An electron in an orthorhombic nanocrystal with 16 facets

In nm, the crystal is cut out by x ≤ 4, z ≤ 6, x + y ≤ 5 and x + y + z ≤ 9, with their images under all sign changes. Bound the lowest eigenvalue λ of the continuum −∇² with hard walls, and the confinement energy 38.1λ/m meV for an effective mass of m = 0.1 electron masses.

Bounds are rounded outwards (lower ones down, upper ones up). Gaps, percentages and energies in meV come from the printed bounds.

facet | copies | corners | area | distance from (0, 0, 0) | copies×area/distance
x = 4 | 2 | (4, −1, −4), (4, 0, −5), (4, 1, −4), (4, 1, 4), (4, 0, 5), (4, −1, 4) | 18 | 4 | 9
z = 6 | 2 | (0, −3, 6), (3, 0, 6), (0, 3, 6), (−3, 0, 6) | 18 | 6 | 6
x + y = 5 | 4 | (4, 1, −4), (0, 5, −4), (0, 5, 4), (4, 1, 4) | 32√2 | 5√2/2 | 256/5
x + y + z = 9 | 8 | (4, 1, 4), (0, 5, 4), (0, 3, 6), (3, 0, 6), (4, 0, 5) | 15√3/2 | 3√3 | 20

The volume is 48 + 72 + 640/3 + 180 = 1540/3, and a ball of that volume has a lower level (Faber–Krahn), so λ ≥ 0.4000. A trial state that is constant on scaled copies of the surface gives λ ≤ π²Σ(area/distance)/(3×volume) ≈ π²×86.200/(3×513.33), at most 0.5525.

The section at height z or −z has the area S = 48 for 0 ≤ z ≤ 4, 112 − 16z for 4 ≤ z ≤ 5 and 162 − 36z + 2z² for 5 ≤ z ≤ 6. By Faber–Krahn in the plane it costs at least V = (2.4048255…)²π/S, so the lowest level of −f″ + Vf is a lower bound. With each slab's least V, integrate −f″ + Vf = 0.449f downwards from f(6) = 0:

down to z | largest S | V ≥ | −f′/f
5.6 | 23.12 | 0.785 | 2.54
5.2 | 28.88 | 0.629 | 1.30
4.8 | 35.20 | 0.516 | 0.875
4.4 | 41.60 | 0.436 | 0.644
4 | 48.00 | 0.378 | 0.489
3.6 | 48.00 | 0.378 | 0.385
3.2 | 48.00 | 0.378 | 0.309
2.8 | 48.00 | 0.378 | 0.249
2.4 | 48.00 | 0.378 | 0.201
2 | 48.00 | 0.378 | 0.159
1.6 | 48.00 | 0.378 | 0.123
1.2 | 48.00 | 0.378 | 0.090
0.8 | 48.00 | 0.378 | 0.059
0.4 | 48.00 | 0.378 | 0.030
0 | 48.00 | 0.378 | 0.0016

With no node and f still growing at the middle, λ ≥ 0.449. Among states even under x → −x, y → −y and z → −z, Liu's Crouzeix–Raviart bound (9468 faces) puts the first two levels above 0.451 and 0.954. Given the second, Lehmann–Goerisch turns each Ritz upper bound into a lower one, here with polynomials on 61 tetrahedra:

degree | functions | lower | upper | gap/upper | time
2 | 86 | 0.471 | 0.484 | 2.7% | 20 ms
3 | 283 | 0.47702 | 0.47748 | 0.096% | 40 ms
4 | 664 | 0.477219 | 0.477312 | 0.019% | 90 ms
6 | 2222 | 0.477265 | 0.477279 | 0.0029% | 0.4 s

With 0.477265 ≤ λ ≤ 0.477279, the energy is 181.837 to 181.844 meV, of which Faber–Krahn proves 84% and the slices 94%. The lowest level that is odd under x → −x lies in [1.10706, 1.10796], by the same method, so it is 239.94 to 240.30 meV higher. The lowest level that is odd under y → −y lies in [1.07214, 1.07259], by the same method, so it is 226.64 to 226.82 meV higher. The lowest level that is odd under z → −z lies in [0.70513, 0.70532], by the same method, so it is 86.811 to 86.889 meV higher.